A nuclear rotor with a frozen quasiparticle at spin 13/2: bounds from sums of squares

A rigid core with rotational constants a_k = 4, 12, 3 carries a fixed angular momentum j = (0, 0, 9/2). Its energy is Σ a_k (S_k − j_k)², less the constant 60.75. On the 14 states of S = 13/2, with [S_x, S_y] = iS_z,
H = 4 S_x² + 12 S_y² + 3 S_z² − 27 S_z.
Bound the lowest eigenvalue E.

Bounds are rounded outwards (lower ones down, upper ones up). Gaps and percentages come from the printed numbers, unless stated otherwise.

A coherent state along the unit vector n has ⟨S_x²⟩ = 39 n_x² + 3.25, so ⟨H⟩ = 156 n_x² + 468 n_y² + 117 n_z² − 175.5 n_z + 61.75. At n = (0, 0, 1), E ≤ 3.25. At the unrounded minimum the curvatures of ⟨H⟩/S are 39.00 and 135.0, so harmonic fluctuations would lower its 3.250 by (√135.0 − √39.00)²/4, to −3.970 (uncertified). With m the projection on the unrounded best n, the states m = 11/2 and 9/2 lie 87.0 and 164 above m = 13/2, and |⟨13/2|H|9/2⟩| ≈ 35.3. Mixing m ≥ 9/2 gives E ≤ −4.036, m ≥ 5/2 gives E ≤ −4.840 and m ≥ −3/2 gives E ≤ −4.919.

Berezin–Lieb. H is an integral over coherent-state projectors, which resolve the identity, of a function found by S_x → 7.5 n_x and S_x² → 7.5·8 n_x² − 3.75. So E is at least that function's minimum on the sphere. The function is 240 n_x² + 720 n_y² + 180 n_z² − 202.5 n_z − 71.25. Adding −78 (n² − 1) and completing squares, E ≥ −71.25 + 78 − 101.25²/102 ≥ −93.76.

Real squares. Adding −1.1 times the Casimir S_x² + S_y² + S_z² = 48.75 gives H − 53.625 = 2.9 S_x² + 10.9 S_y² + 1.9 S_z² − 27 S_z. Completing each square, E ≥ 53.625 − 13.5²/1.9 ≥ −42.30. Equality would need the sharp values S_x = 0, S_y = 0 and S_z ≈ 7.11, against ΔS_x ΔS_y ≥ |⟨S_z⟩|/2 ≈ 3.555.

Complex squares are positive too, and bring in the commutators:
A = 2.69 S_x + 5.36 iS_y, A†A = 7.2361 S_x² + 28.7296 S_y² − 14.4184 S_z,
B = 1.69 S_z − 10.82, B†B = 2.8561 S_z² − 36.5716 S_z + 117.0724.
With −1.31 times the Casimir,
H − 63.8625 = 2.69 S_x² + 10.69 S_y² + 1.69 S_z² − 27 S_z = A†A/2.69 + B†B/1.69 + r S_y² − 10.82²/1.69,
where r = 10.69 − 5.36²/2.69 ≈ 0.0099 > 0. So E ≥ 63.8625 − 10.82²/1.69 ≥ −5.42.

Diagonalization gives E ≤ −4.91988, which is about 8.17 below the best coherent state's 3.250. Gaps are shares of that 8.17. The ground state's unrounded moments give ⟨A†A/2.69⟩ ≈ 0.041, ⟨B†B/1.69⟩ ≈ 0.43 and ⟨r S_y²⟩ ≈ 0.017. The harmonic estimate is too high by 12%. The best sums of squares of polynomials of degree d in the spin give these bounds, beside the (uncertified) moments of their dual solutions. Each row has its own certificate, which isn't printed, so d = 1 can beat the rounded squares above.
d | operators | E ≥ | gap | ⟨S_x²⟩ | ⟨S_y²⟩ | ⟨S_z²⟩ | ⟨S_z⟩ | time
1 | 4 | −5.39489 | 5.8% | 6.36 | 1.60 | 40.79 | 6.39 | 20 ms
2 | 9 | −4.92026 | 0.0047% | 6.08 | 1.68 | 41.00 | 6.38 | 60 ms
exact | – | −4.91989 | – | 6.08 | 1.68 | 41.00 | 6.38 | –

For other spins, with the linear terms multiplied by S/6.5, the energy, that scale and each method's gap are below. The row S = 13/2 uses the figures above, and the others unrounded ones.
S | E ≤ | scale | Berezin–Lieb | real squares | d = 1 | d = 2
3 | 9.78 | 3.85 | 1134% | 440% | 12% | 0.12%
13/2 | −4.91 | 8.17 | 1087% | 458% | 5.8% | 0.0047%
13 | −107.21 | 16.2 | 1066% | 464% | 3.0% | ≤0.01%
26 | −604.32 | 32.3 | 1054% | 468% | 1.5% | ≤0.01%